A particle in a wavy disc with the harmonics 1, 2 and 3

A hard wall follows (ρ cos t, ρ sin t), with ρ = 1 + 0.2 cos t − 0.15 cos 2t − 0.05 cos 3t. Bound the lowest eigenvalue λ of the continuum −∇² inside.

Bounds, including those on the sums u and v, are rounded outwards (lower ones down, upper ones up). Percentages come from the printed bounds.

The area is 1.0325π, so Faber–Krahn gives λ ≥ 5.601. In polar coordinates, these two sums solve −∇²ψ = k²ψ exactly, for k = 2.39 and 2.47:

u = J₀(2.39r) + 0.54 J₁(2.39r) cos θ − 0.42 J₂(2.39r) cos 2θ − 0.21 J₃(2.39r) cos 3θ
v = J₀(2.47r) + 0.49 J₁(2.47r) cos θ − 0.41 J₂(2.47r) cos 2θ − 0.18 J₃(2.47r) cos 3θ

Along the part of the wall that symmetry doesn't repeat, with each term rounded to three decimals and left out if that gives zero:

t | r | u on the wall | v on the wall
0° | 1.000 | 0.008 + 0.282 − 0.180 − 0.041 = 0.069 | −0.033 + 0.247 − 0.181 − 0.038 = −0.005
15° | 1.028 | −0.027 + 0.265 − 0.160 − 0.031 = 0.047 | −0.068 + 0.231 − 0.160 − 0.028 = −0.025
30° | 1.098 | −0.108 + 0.217 − 0.097 = 0.012 | −0.148 + 0.186 − 0.096 = −0.058
45° | 1.177 | −0.190 + 0.155 + 0.041 = 0.006 | −0.227 + 0.129 + 0.037 = −0.061
60° | 1.225 | −0.235 + 0.099 + 0.102 + 0.062 = 0.028 | −0.269 + 0.081 + 0.100 + 0.056 = −0.032
75° | 1.217 | −0.228 + 0.052 + 0.176 + 0.043 = 0.043 | −0.262 + 0.043 + 0.173 + 0.039 = −0.007
90° | 1.150 | −0.164 + 0.199 = 0.035 | −0.201 + 0.197 = −0.004
105° | 1.043 | −0.045 − 0.070 + 0.162 − 0.032 = 0.015 | −0.085 − 0.061 + 0.162 − 0.029 = −0.013
120° | 0.925 | 0.104 − 0.150 + 0.083 − 0.034 = 0.003 | 0.064 − 0.133 + 0.084 − 0.032 = −0.017
135° | 0.823 | 0.243 − 0.221 − 0.018 = 0.004 | 0.205 − 0.199 − 0.017 = −0.011
150° | 0.752 | 0.342 − 0.272 − 0.064 = 0.006 | 0.307 − 0.247 − 0.066 = −0.006
165° | 0.712 | 0.397 − 0.301 − 0.103 + 0.013 = 0.006 | 0.364 − 0.275 − 0.105 + 0.012 = −0.004
180° | 0.700 | 0.414 − 0.311 − 0.116 + 0.017 = 0.004 | 0.381 − 0.284 − 0.118 + 0.016 = −0.005

A fine grid with a bound on the second derivative proves u ≥ 0.0024 and v ≤ −0.0031 on the whole wall. As v(0) = 1, a nodal domain of v lies inside, so λ ≤ 2.47² = 6.1009. If u were negative somewhere inside, that nodal domain would have the level 2.39², and so by Faber–Krahn an area of at least 1.012π. For r ≤ 0.15, |Jₘ(x)| ≤ (x/2)ᵐ/m! gives u ≥ J₀(0.3585) − 0.104 > 0. The remaining area 1.01π is too small. So u is positive, and by Barta λ ≥ 2.39² = 5.7121. Linear programs for the coefficients, which must leave a margin for the gaps in the grid, give:

highest order | lower | upper | gap/upper | time
0 | 3.8 | 11.9 | 68% | 0.2 s
1 | 4.37 | 7.78 | 44% | 0.3 s
2 | 5.44 | 6.32 | 14% | 0.2 s
4 | 5.81 | 5.99 | 3.0% | 0.3 s
7 | 5.886 | 5.917 | 0.52% | 0.6 s
11 | 5.8989 | 5.9040 | 0.086% | 0.8 s
17 | 5.9007 | 5.9022 | 0.025% | 1.2 s

The best lower bound, 5.9007, beats Faber–Krahn by 5.4%.